Closed-form bounds for a C₂₃H₁₇ radical with four hexagons in the Hubbard model

The molecule is C₂₃H₁₇, with the SMILES [CH2]C(=Cc1ccccc1)c1cc2ccccc2c2ccccc12. Its 23 carbons, numbered in that order, have one π orbital each, and the 26 bonds are 1–2–…–9, 10–11–…–23, 2–10, 4–9, 10–23, 12–17 and 18–23. The Hamiltonian is H = −t Σ hᵢⱼ + U Σ nᵢ↑nᵢ↓, where hᵢⱼ = Σσ (c†ᵢσ cⱼσ + h.c.) hops along a bond. Here t = 1 and U = 6, so energies are in units of t.

We bracket E₀, the lowest energy of this finite lattice model with 23 π electrons, from the bond graph and its spectrum. Working figures are rounded, while bounds come from interval arithmetic.

Bounds are rounded outwards (lower ones down, upper ones up), and working figures to the nearest. Gaps and percentages come from the printed bounds, and a percentage after “at least” is rounded down.

The graph is bipartite, with the 12 atoms 1, 3, 5, 7, 9, 10, 12, 14, 16, 18, 20 and 22 on one sublattice and 11 on the other, so by Lieb's theorem the ground state has spin 1/2. Its adjacency matrix A has one zero eigenvalue, and the others are ±x, where y = x² solves y¹¹ − 26y¹⁰ + 289y⁹ − … − 275 = 0. So x = 2.49352, 2.17326, 1.96882, 1.82771, 1.38824, 1.30289, 1.16390, 1 (twice), 0.76385 and 0.52885. Dropping the repulsion gives E₀ ≥ −2Σx ≥ −31.223.

At half filling the repulsion equals 3Σ(nᵢ − 1)². Give each atom all of its repulsion and half of each hop. Its d neighbours act as one orbital with hopping √d/2, so that star's lowest energy is 1.5 − √(2.25 + d). With one of degree 1, 15 of degree 2 and seven of degree 3, E₀ ≥ −0.3028 − 15×0.5616 − 7×0.7913 = −14.2659.

Langer and Mattis's bound splits H − 34.5 by spin, into two copies of Tσ + 1.5Σsᵢ(nᵢσ − ½), where Tσ is one spin's hopping and sᵢ = 2nᵢ,−σ − 1 = ±1 is conserved. With s the diagonal matrix of those signs, each is at least −½tr√(A² + 2.25 − 1.5(As + sA)). Changing sign on one sublattice reverses only the last term, so by concavity it can be dropped:
E₀ ≥ 34.5 − tr√(A² + 2.25) ≈ 34.5 − 2(2.9099 + 2.6407 + 2.4751 + 2.3644 + 2.0438 + 1.9868 + 1.8986 + 2×1.8028 + 1.6833 + 1.5905) − 1.5 = −13.3974, and the certified bound is E₀ ≥ −13.398.

Counting closed walks avoids the eigenvalues. From tr A² = 52, Jensen's inequality gives E₀ ≥ 34.5 − 23√(52/23 + 2.25) ≥ −14.350. The graph has 26 bonds, 36 two-bond paths, 50 three-bond paths, seven three-armed stars and four 6-cycles, so tr A⁴ = 2×26 + 4×36 = 196 and tr A⁶ = 2×26 + 12×36 + 6×50 + 12×7 + 12×4 = 916. The Gauss rule with these moments of y = x² has nodes at the roots of 451y² − 2719y + 2304, 1.0199 and 5.0089, with weights 15.8448 and 7.1552. It can only overestimate √(y + 2.25), whose fourth derivative is negative, so E₀ ≥ −13.430, which recovers 97% of the 0.952 that Jensen lost.

For upper bounds, let the two spins fill the negative levels of −A with opposite staggered potentials ±Δ. At Δ = 2.6, with ω = √(x² + Δ²), each eigenvalue ±x contributes −x²/ω to the hopping energy and Δ/ω to the total staggered moment.

x | eigenvalues | ω | x²/ω | Δ/ω
2.49352 | 2 | 3.60245 | 1.72595 | 0.72173
2.17326 | 2 | 3.38867 | 1.39378 | 0.76726
1.96882 | 2 | 3.26133 | 1.18855 | 0.79722
1.82771 | 2 | 3.17813 | 1.05110 | 0.81809
1.38824 | 2 | 2.94741 | 0.65387 | 0.88213
1.30289 | 2 | 2.90818 | 0.58371 | 0.89403
1.16390 | 2 | 2.84862 | 0.47555 | 0.91272
1.00000 | 4 | 2.78568 | 0.35898 | 0.93334
0.76385 | 2 | 2.70988 | 0.21531 | 0.95945
0.52885 | 2 | 2.65324 | 0.10541 | 0.97993
0.00000 | 1 | 2.60000 | 0.00000 | 1.00000

The hopping energy is −16.22238, and the moment per atom is m = 0.878195. Each atom's double occupancy is (1 − mᵢ²)/4, and uneven moments only lower the total, so this spin-density wave's repulsion is at most 34.5(1 − m²) ≈ 7.89269, and E₀ ≤ −8.329. A self-consistent unrestricted determinant reaches −8.352, with |n↑ − n↓| = 0.95 (1), 0.90 (3), 0.89 (5, 6, 7, 8, 9, 11, 13, 14, 15, 16, 19, 20, 21, 22), 0.85 (10) and 0.84 (2, 4, 12, 17, 18, 23) on the atoms in brackets.

A product of singlets puts the six-electron ground state on the hexagons {4, 5, 6, 7, 8, 9}, {12, 13, 14, 15, 16, 17} and {18, 19, 20, 21, 22, 23} (at most −2.6485 each) and the two-electron one on 2–3 and 10–11 (3 − √13 = −0.6056 each), and leaves one electron on atom 1. The other six bonds average to zero, so E₀ ≤ −9.156.

With the product of singlets, −13.398 ≤ E₀ ≤ −9.156, a gap of 46% of that state's binding energy from separate atoms. A matrix-product state of bond dimension 200 reaches −10.629, so at least 34% of that gap is on the upper side. Redoing the closed-form constructions at other U gives:

U | E₀ ≥ | ≤ spin-density wave | ≤ product of singlets | gap to the best of these
0.5 | −28.620 | −28.352 | −25.356 | 0.95%
1 | −26.302 | −25.489 | −22.926 | 3.2%
2 | −22.429 | −19.835 | −18.700 | 13%
4 | −16.953 | −11.960 | −12.662 | 34%
8 | −10.967 | −6.353 | −7.088 | 55%
16 | −6.164 | −3.230 | −3.673 | 68%